Two-electron density-matrix bounds for H₂SiAsH, (10e, 9o)

The model geometry is planar Cs, with these bond lengths in Å: Si–As 2.17; Si–H1 1.49; Si–H2 1.49; As–H3 1.53. Angles: H1–Si–As 122°, H2–Si–As 127°, H3–As–Si 89°. Dihedral: H1–Si–As–H3 180°. H is the Coulomb Hamiltonian of 10 electrons in the 9 natural orbitals of a ¹A′ CASSCF/cc-pVDZ solution, with 20 inner orbitals (15 a′, 5 a″) kept full. This finite model is defined by its integrals in double precision, and its lower bounds say nothing about the continuum.

Orbitals (Cs labels; main atomic weights):
1 (a′): mainly s; As 4s 77%, Si 3p 11%
2 (a′): σ(Si–H1); H1 1s 48%, Si 3p 27%
3 (a′): σ(As–H3); As 4p 62%, H3 1s 24%
4 (a′): σ(Si–As, As–H3); As 4p 45%, H3 1s 21%, Si 3p 18%
5 (a″): π(Si–As); As 4p 60%, Si 3p 39%
6 (a″): π*(Si–As); Si 3p 57%, As 4p 40%
7 (a′): σ*(Si–As, As–H3); As 4p 49%, H3 1s 23%
8 (a′): σ*(Si–As, Si–H, As–H); H3 1s 22%, Si 3s 20%, As 4p 20%
9 (a′): σ*(Si–As, Si–H1); Si 3p 43%, H1 1s 25%

The determinant Φ with occupations |222220000⟩ lies at −2524.8097 hartree. E is H's lowest singlet eigenvalue, in millihartree (mEh) from there, and −E will be called the correlation energy. How closely does each positivity condition bound E, and what does it forbid?

Energy bounds are rounded outwards (lower ones down, upper ones up). The gaps and percentages that follow come from the printed numbers, and are rounded down where marked ≥.

⟨H⟩ is linear in the one- and two-electron density matrices (the moments), so its minimum under conditions that every state obeys is a lower bound, here certified in interval arithmetic. The minimizing moments are called the optimum. With annihilators a, occupations n = a†a and their total N, ⟨B†B⟩ ≥ 0 for any linear combination B of monomials aa (D), a†a† (Q) or a†a (G). For aaa (T1) or a†aa (T2), the three-electron terms cancel in ⟨B†B + BB†⟩ ≥ 0. The moments are spin-invariant, and obey the sum rules ⟨X(N − 10)⟩ = ⟨XS_z⟩ = 0 for X = 1 or a†a. So the 10 electrons form 15 singlet and 30 triplet pairs, and the 8 holes 10 and 18. The 990 distinct moments fill blocks of these sizes.
operators | A′ | A″
D, Q, spin 0 | 31 | 14
D, Q, spin 1 | 22 | 14
G, spin 0 | 53 | 28
G, spin 1 | 53 | 28
T1, spin 1/2 | 140 | 100
T1, spin 3/2 | 42 | 42
T2, spin 1/2 | 427 | 302
T2, spin 3/2 | 182 | 142

H couples Φ by V = 86 mEh to a function with occupations |222202000⟩ that lies Δ = 363 above it, so those two alone reach about Δ/2 − √(V² + Δ²/4) = −19. Full CI (2,744 ¹A′ functions) gives a state Ψ with the leading weights |222220000⟩ 0.911, |222202000⟩ 0.034, |222111100⟩ 0.0077, |221120110⟩ 0.0046, |222020200⟩ 0.0038, |220220200⟩ 0.0033 and occupations 1.993, 1.979, 1.970, 1.964, 1.910, 0.095, 0.041, 0.031, 0.018. Ψ proves E ≤ −78.095 and is numerically exact, so a lower bound's gap to that is its own slack. Among cheaper upper bounds, CISD (133 functions) gives −73.2, CISDT (563 functions) gives −73.7 and CISDTQ (1,429 functions) gives −77.984.

In the ladder, Pauli caps each spin orbital at one electron. An eigenvalue is the least value of a condition's mean square over B with coefficients of norm 1, and the last column has those below −10⁻⁵ of the next two conditions, at each optimum.
conditions | E ≥ | gap | gap over −E | seconds | eigenvalues
D | −5973 | 5894.905 | 7548% | 0.4 | Q −4.0, G −20
D+Pauli | −3486 | 3407.905 | 4364% | 0.4 | Q −1.0, G −7.6
DQ | −501 | 422.905 | 542% | 0.4 | G −2.5, T1 −0.45
DG | −105.8 | 27.705 | 35% | 0.5 | Q −0.062, T1 −0.058
DQG | −91.93 | 13.835 | 18% | 0.6 | T1 −0.0089, T2 −0.015
DQG+T1 | −83.69 | 5.595 | 7.2% | 1.3 | T2 −0.0050
DQG+T2 | −78.437 | 0.342 | 0.44% | 11 | –
DQG+T1+T2 | −78.437 | 0.342 | 0.44% | 13 | –

D alone lets orbital 2 [σ(Si–H1)] hold 4.93 electrons, and Pauli closes 42% of the D gap.

The D+Pauli optimum violates Q, for example on orbital 3 [σ(As–H3)]. For B = a†₃↑a†₃↓, B†B = (1−n₃↑)(1−n₃↓) = 1 − n₃↑ − n₃↓ + n₃↑n₃↓ has the mean 0.008 in Ψ, but −0.755 in that optimum. In all, Q closes 88% of the D+Pauli gap. Imposing this inequality alone gives E ≥ −3451, or 1.2% of the gain from Q.

The DQ optimum violates G, for example on orbitals 5 [π(Si–As)] and 6 [π*(Si–As)]. Take B₁ = a†₆↑a₅↓ and B₂ = a†₅↑a₆↓.
rounded mean of | Ψ | DQ
B₁†B₁ = n₅↓(1−n₆↑) = n₅↓ − n₅↓n₆↑ | 0.945 | 0.284
B₂†B₂ = (1−n₅↑)n₆↓ = n₆↓ − n₅↑n₆↓ | 0.037 | 0.043
B₁†B₂ = a†₅↓a₆↑a†₅↑a₆↓ = −a†₅↑a†₅↓a₆↓a₆↑ | 0.182 | 0.583
In the last column the cross term's size exceeds the Cauchy–Schwarz limit √(0.284×0.043) = 0.111. For B = B₁ − B₂, ⟨B†B⟩ = 0.284 + 0.043 − 2×0.583 = −0.839, against 0.618 in Ψ. In all, G closes 97% of the DQ gap. Imposing this 2×2 block alone gives E ≥ −496, or 1.2% of the gain from G. All of G on these 2 orbitals gives E ≥ −492, or 2.2% of that gain.

The DG optimum violates Q, for example on orbitals 3 [σ(As–H3)], 5 [π(Si–As)] and 6 [π*(Si–As)]. Take B₁ = a†₆↑a†₆↓, B₂ = a†₅↑a†₅↓ and B₃ = a†₃↑a†₃↓.
rounded mean of | Ψ | DG
B₁†B₁ = (1−n₆↑)(1−n₆↓) = 1 − n₆↑ − n₆↓ + n₆↑n₆↓ | 0.944 | 0.931
B₂†B₂ = (1−n₅↑)(1−n₅↓) = 1 − n₅↑ − n₅↓ + n₅↑n₅↓ | 0.036 | 0.050
B₃†B₃ = (1−n₃↑)(1−n₃↓) = 1 − n₃↑ − n₃↓ + n₃↑n₃↓ | 0.008 | 0.003
B₁†B₂ = a₆↓a₆↑a†₅↑a†₅↓ = a†₅↑a†₅↓a₆↓a₆↑ | −0.182 | −0.196
B₁†B₃ = a₆↓a₆↑a†₃↑a†₃↓ = a†₃↑a†₃↓a₆↓a₆↑ | −0.018 | −0.038
B₂†B₃ = a₅↓a₅↑a†₃↑a†₃↓ = a†₃↑a†₃↓a₅↓a₅↑ | 0.005 | −0.018
For B = B₁ + 3B₂ + 3B₃, the last column gives ⟨B†B⟩ = 0.931 + 9×0.050 + 9×0.003 − 6×0.196 − 6×0.038 − 18×0.018 = −0.320, against 0.230 in Ψ. In all, Q closes 50% of the DG gap. Imposing this 3×3 block alone gives E ≥ −105.5, or 2.2% of the gain from Q. All of Q on these 3 orbitals gives E ≥ −105.4, or 2.9% of that gain.

The DQG optimum violates T1, for example on orbitals 3 [σ(As–H3)], 4 [σ(Si–As, As–H3)], 7 [σ*(Si–As, As–H3)] and 8 [σ*(Si–As, Si–H, As–H)]. Take B₁ = a₇↓a₄↑a₃↑ and B₂ = a₈↓a₄↑a₃↑ (braces are anticommutators).
rounded mean of | Ψ | DQG
{B₁†, B₁} = n₃↑n₄↑n₇↓ + (1−n₃↑)(1−n₄↑)(1−n₇↓) = 1 − n₃↑ − n₄↑ − n₇↓ + n₃↑n₄↑ + n₃↑n₇↓ + n₄↑n₇↓ | 0.0066 | 0.0034
{B₂†, B₂} = n₃↑n₄↑n₈↓ + (1−n₃↑)(1−n₄↑)(1−n₈↓) | 0.0078 | 0.0034
{B₁†, B₂} = [n₃↑n₄↑ − (1−n₃↑)(1−n₄↑)]a†₇↓a₈↓ = −(1 − n₃↑ − n₄↑)a†₇↓a₈↓ | −0.0045 | −0.0056
In the last column the cross term's size exceeds the Cauchy–Schwarz limit √(0.0034×0.0034) = 0.0034. For B = B₁ + B₂, ⟨B†B + BB†⟩ = 0.0034 + 0.0034 − 2×0.0056 = −0.0044, against 0.0054 in Ψ. In all, T1 closes 60% of the DQG gap. Imposing this 2×2 block alone gives E ≥ −91.88, or 0.6% of the gain from T1. All of T1 on these 4 orbitals gives E ≥ −91.76, or 2.1% of that gain.

The DQG optimum violates T2, for example on orbitals 4 [σ(Si–As, As–H3)], 5 [π(Si–As)] and 7 [σ*(Si–As, As–H3)]. Take B₁ = a†₅↑a₇↑a₄↑ and B₂ = a†₅↓a₇↓a₄↑.
rounded mean of | Ψ | DQG
{B₁†, B₁} = n₄↑(1−n₅↑)n₇↑ + (1−n₄↑)n₅↑(1−n₇↑) = n₅↑ − n₄↑n₅↑ + n₄↑n₇↑ − n₅↑n₇↑ | 0.0091 | 0.0041
{B₂†, B₂} = n₄↑(1−n₅↓)n₇↓ + (1−n₄↑)n₅↓(1−n₇↓) | 0.0085 | 0.0009
{B₁†, B₂} = −[n₄↑ + (1−n₄↑)]a†₅↓a†₇↑a₇↓a₅↑ = −a†₅↓a†₇↑a₇↓a₅↑ | −0.0015 | −0.0029
In the last column the cross term's size exceeds the Cauchy–Schwarz limit √(0.0041×0.0009) = 0.0019. For B = B₁ + 2B₂, ⟨B†B + BB†⟩ = 0.0041 + 4×0.0009 − 4×0.0029 = −0.0039, against 0.0371 in Ψ. In all, T2 closes 98% of the DQG gap. Imposing this 2×2 block alone gains next to nothing. All of T2 on these 3 orbitals gains next to nothing.

The DQG+T1 optimum violates T2, for example on orbitals 1 [mainly s] and 5 [π(Si–As)]. For B = a†₁↓a₅↑a₁↑, {B†, B} = n₁↑(1−n₁↓)n₅↑ + (1−n₁↑)n₁↓(1−n₅↑) = n₁↓ − n₁↑n₁↓ + n₁↑n₅↑ − n₁↓n₅↑ has the mean 0.00095 in Ψ, but −0.00012 in that optimum. In all, T2 closes 94% of the DQG+T1 gap. Imposing this inequality alone gains next to nothing. All of T2 on these 2 orbitals gains next to nothing.

The optima's moments, here and above, are uncertified. In this selection, n with no arrow counts both spins, and S is an orbital's spin.
rounded mean of | Ψ | DQG+T1+T2 | DQG+T1 | DQG | DQ
n₁ | 1.993 | 1.993 | 1.991 | 1.985 | 1.762
n₂ | 1.979 | 1.978 | 1.976 | 1.973 | 1.128
n₃ | 1.970 | 1.969 | 1.966 | 1.964 | 1.288
n₄ | 1.964 | 1.964 | 1.960 | 1.958 | 1.274
n₅ | 1.910 | 1.909 | 1.904 | 1.895 | 1.291
n₆ | 0.095 | 0.095 | 0.103 | 0.120 | 0.810
n₇ | 0.041 | 0.041 | 0.046 | 0.046 | 0.836
n₈ | 0.031 | 0.032 | 0.035 | 0.035 | 0.849
n₉ | 0.018 | 0.018 | 0.019 | 0.023 | 0.762
a†₆↑a†₆↓a₅↓a₅↑ | −0.182 | −0.182 | −0.183 | −0.188 | −0.583
a†₇↑a†₇↓a₄↓a₄↑ | −0.064 | −0.064 | −0.068 | −0.071 | −0.191
a†₇↑a†₇↓a₃↓a₃↑ | −0.059 | −0.059 | −0.058 | −0.058 | −0.237
S₅·S₆ | −0.008 | −0.008 | −0.008 | −0.006 | 0.433
S₃·S₄ | −0.006 | −0.006 | −0.005 | −0.005 | −0.045

So −78.437 ≤ E ≤ −78.095. CISD provably holds at least 73.2/91.93 ≥ 79.6% of the correlation energy by DQG, and 73.2/78.437 ≥ 93.3% by DQG+T1+T2.